Moment hierarchy for the transverse-field Ising ferromagnet on the pendant-spin pyrochlore lattice, J = (−1, −1), h = 3

Spins 1/2 with Pauli matrices X, Y, Z sit on the infinite pyrochlore lattice with one extra site hanging from every site. Its 3D cell has eight sites (A1 to A4, B1 to B4), and A2(0,−1,0) is A2 shifted by (0,−1,0) cells. Each cell's 16 bonds form two symmetry classes:
class 1, J₁ = −1: A1–A2, A1–A2(0,−1,0), A1–A3, A1–A3(−1,0,0), A1–A4, A1–A4(0,0,1), A2–A3, A2–A3(−1,1,0), A2–A4, A2–A4(0,1,1), A3–A4, A3–A4(1,0,1) (making a connected net)
class 2, J₂ = −1: A1–B3, A2–B2, A3–B4, A4–B1 (to the pendant sites, making dimers)
H = Σ J ZᵢZⱼ − h Σ Xᵢ counts each bond once, with h = 3. Bound the ground-state energy per site, e.

Bounds and proved ranges are rounded outwards (lower ends down, upper ends up), and a tiny safety margin can shift even round values. Gaps and percentages come from the printed numbers.

Let z₁, z₂ be the means of ⟨ZZ⟩ over each class and x(A), x(B) those of ⟨X⟩ over each letter's sites. Then e = −1.5 z₁ − 0.5 z₂ − 1.5 x(A) − 1.5 x(B). Squares give a first bound. Products are symmetrized, so that anticommuting strings cancel, and a string outside H is bounded by ±1.
Call A1 site 0 and A2, A3, A4, A2(0,−1,0), A3(−1,0,0), A4(0,0,1), B3 sites 1 to 7, with T₁ = Z₀Z₁+Z₀Z₂+Z₀Z₃+Z₀Z₄+Z₀Z₅+Z₀Z₆, T₂ = Z₀Z₇ and T₃ = X₀. For V = −1.48 + 0.19 T₁ + T₃,
  0 ≤ V² = 2.1904 − 0.5624 T₁ − 2.96 T₃ + 0.0361 T₁² + 0.38 T₁T₃ + T₃².
On average T₁ = 6z₁, T₃ = x(A), T₁² ≤ 24 + 12z₁, T₁T₃ = 0 and T₃² = 1, so −2.9412 z₁ − 2.96 x(A) ≥ −4.0568.
Call B1 site 0 and A4 site 1, with T₁ = Z₀Z₁ and T₂ = X₀. For V = −1.05 + 0.33 T₁ + T₂,
  0 ≤ V² = 1.1025 − 0.693 T₁ − 2.1 T₂ + 0.1089 T₁² + 0.66 T₁T₂ + T₂².
On average T₁ = z₂, T₂ = x(B), T₁² = 1, T₁T₂ = 0 and T₂² = 1, so −0.693 z₂ − 2.1 x(B) ≥ −2.2114.
Multiplying by 0.5068 and 5/7 and adding gives e ≥ −3.63556 + R, with the remainder R = −0.0094 z₁ − 0.005 z₂ + 0.00013 x(A) (rounded away from zero). Since z₁ ≤ 1, z₂ ≤ 1 and x(A) ≥ −1, R ≥ −0.01453. So e ≥ −3.6501.

Any state bounds e from above. These repeat a unit along the given cell vectors, perhaps with commuting or disjoint gates on top, so that interval arithmetic can evaluate them on the infinite lattice.
optimized unit | repeated by | e ≤
eight unentangled spins | (1,0,0) (0,1,0) (0,0,1) | −3.4372
eight spins with 16 commuting gates exp(−iθSᶻSᶻ), one a bond, in local axes | (1,0,0) (0,1,0) (0,0,1) | −3.4472
one 16-site cluster | (1,0,0) (0,1,2) (0,1,0) | −3.4455
one 16-site and one 8-site cluster joined by three 4-site gates | (1,0,0) (1,−2,1) (0,1,1) | −3.4477

The matrix ⟨P†Q⟩ over any list of operators is positive semidefinite in every state. A ground state averaged over symmetries keeps its energy, so entries can be equated under translations and 48 point operations, and many vanish or coincide by spin symmetries and time reversal. Optimizing over the remaining entries, or moments, is a semidefinite program, whose dual certificate is verified in interval arithmetic. Lists are centred on A1 and B1, with 1 included, and reach is the sum of an operator's sites' distances from the centre, in bonds. For example, with A1, A2, B3, A3 as sites 0 to 3, the matrix's real part includes
P \ Q | Z₀ | Z₁ | Z₂ | Z₃ | iY₀
Z₀ | 1 | z₁ | z₂ | z₁ | x(A)
Z₁ | z₁ | 1 | ⟨Z₁Z₂⟩ | z₁ | 0
Z₂ | z₂ | ⟨Z₁Z₂⟩ | 1 | ⟨Z₁Z₂⟩ | 0
Z₃ | z₁ | z₁ | ⟨Z₁Z₂⟩ | 1 | 0
iY₀ | x(A) | 0 | 0 | 0 | 1

rung | operators added (how many at each centre) | moments | e ≥ | relative gap to −3.4477 | uncertified z₁, z₂, x(A), x(B) | seconds
1 | X, Y, Z to reach 1 (24+6); H's own bond strings to reach 1 (7+1) | 22 | −3.5069 | 1.7% | 0.73, 0.29, 0.55, 0.96 | <0.1
2 | X, Y, Z to reach 2 (96+24); H's own bond strings to reach 2 (13+1) | 111 | −3.4781 | 0.88% | 0.74, 0.29, 0.52, 0.96 | <0.1
3 | other Pauli strings on bonds to reach 1 (56+8) | 208 | −3.4583 | 0.31% | 0.74, 0.27, 0.51, 0.96 | 0.1
4 | products of spins two steps apart to reach 2 (351+54) | 1198 | −3.4527 | 0.15% | 0.75, 0.27, 0.51, 0.96 | 2
5 | X, Y, Z to reach 3 (294+96); H's own bond strings to reach 4 (55+13); other Pauli strings on bonds to reach 3 (296+56) | 4206 | −3.4495 | 0.052% | 0.75, 0.27, 0.50, 0.96 | 32

Starting from rung 4's −3.4527, each group of operators is either dropped or extended by one shell, and the extensions' gains were used to choose rung 5:
operators | e ≥ if dropped | next reach (how many) | moments | e ≥ if extended
X, Y, Z | −3.4532 | 3 (294+96) | 2372 | −3.4509
H's own bond strings | −3.4531 | 3 (37+7) | 1344 | −3.4518
other Pauli strings on bonds | −3.4548 | 2 (104+8) | 1369 | −3.4517
products of spins two steps apart | −3.4583 | not run | – | –
Dropping products of spins two steps apart costs most, 0.0056 or 112% of that rung's gap. Of the extensions that were run, that of X, Y, Z gains most, 0.0018 or 36% of that rung's gap.

Rung 5 raises the −3.6501 worked out above to −3.4495, with a separate certificate that isn't printed. So −3.4495 ≤ e ≤ −3.4477. Quantum Monte Carlo on 1728 sites at temperature 1/10 gives an uncertified −3.4487 ± 0.0006. Minimizing and maximizing a mean under rung 4 and e ≤ −3.4477 bounds it too.
symmetry-averaged mean | rung 5, uncertified | best trial state | proved range
z₁ | 0.751 | 0.755 | 0.682 to 0.803
z₂ | 0.265 | 0.265 | 0.194 to 0.335
x(A) | 0.500 | 0.495 | not run
x(B) | 0.960 | 0.960 | 0.934 to 0.980
ZZ on A1–B1 (2 steps) | 0.238 | not run | 0.167 to 0.306
ZZ on A1–A2(−1,0,0) (2 steps) | 0.743 | not run | 0.667 to 0.798
ZZ on A1–A1(1,−1,0) (3 steps) | 0.743 | not run | 0.662 to 0.804
ZZ on A1–B1(−1,0,0) (3 steps) | 0.236 | not run | not run
ZZ on A1–B3(1,−1,0) (4 steps) | 0.236 | not run | not run

At other values of h, rung 4 and a state with commuting gates, its repeating unit and angles chosen afresh for each row, give these bounds, beside the rung's uncertified means:
h | e ≥ | e ≤ | relative gap | z₁ | z₂ | x(A) | x(B) | ZZ on A1–B1
0 | −2.0001 | −1.9999 | 0.010% | 1.00 | 1.00 | 0.00 | 0.00 | 1.00
1 | −2.2450 | −2.2448 | 0.0089% | 0.98 | 0.70 | 0.15 | 0.71 | 0.69
2 | −2.7775 | −2.7763 | 0.043% | 0.90 | 0.41 | 0.32 | 0.90 | 0.40
4 | −4.2420 | −4.2267 | 0.36% | 0.52 | 0.17 | 0.71 | 0.98 | 0.12
5 | −5.1381 | −5.1148 | 0.46% | 0.25 | 0.12 | 0.89 | 0.99 | 0.05
7 | −7.0827 | −7.0783 | 0.062% | 0.10 | 0.07 | 0.97 | 1.00 | 0.01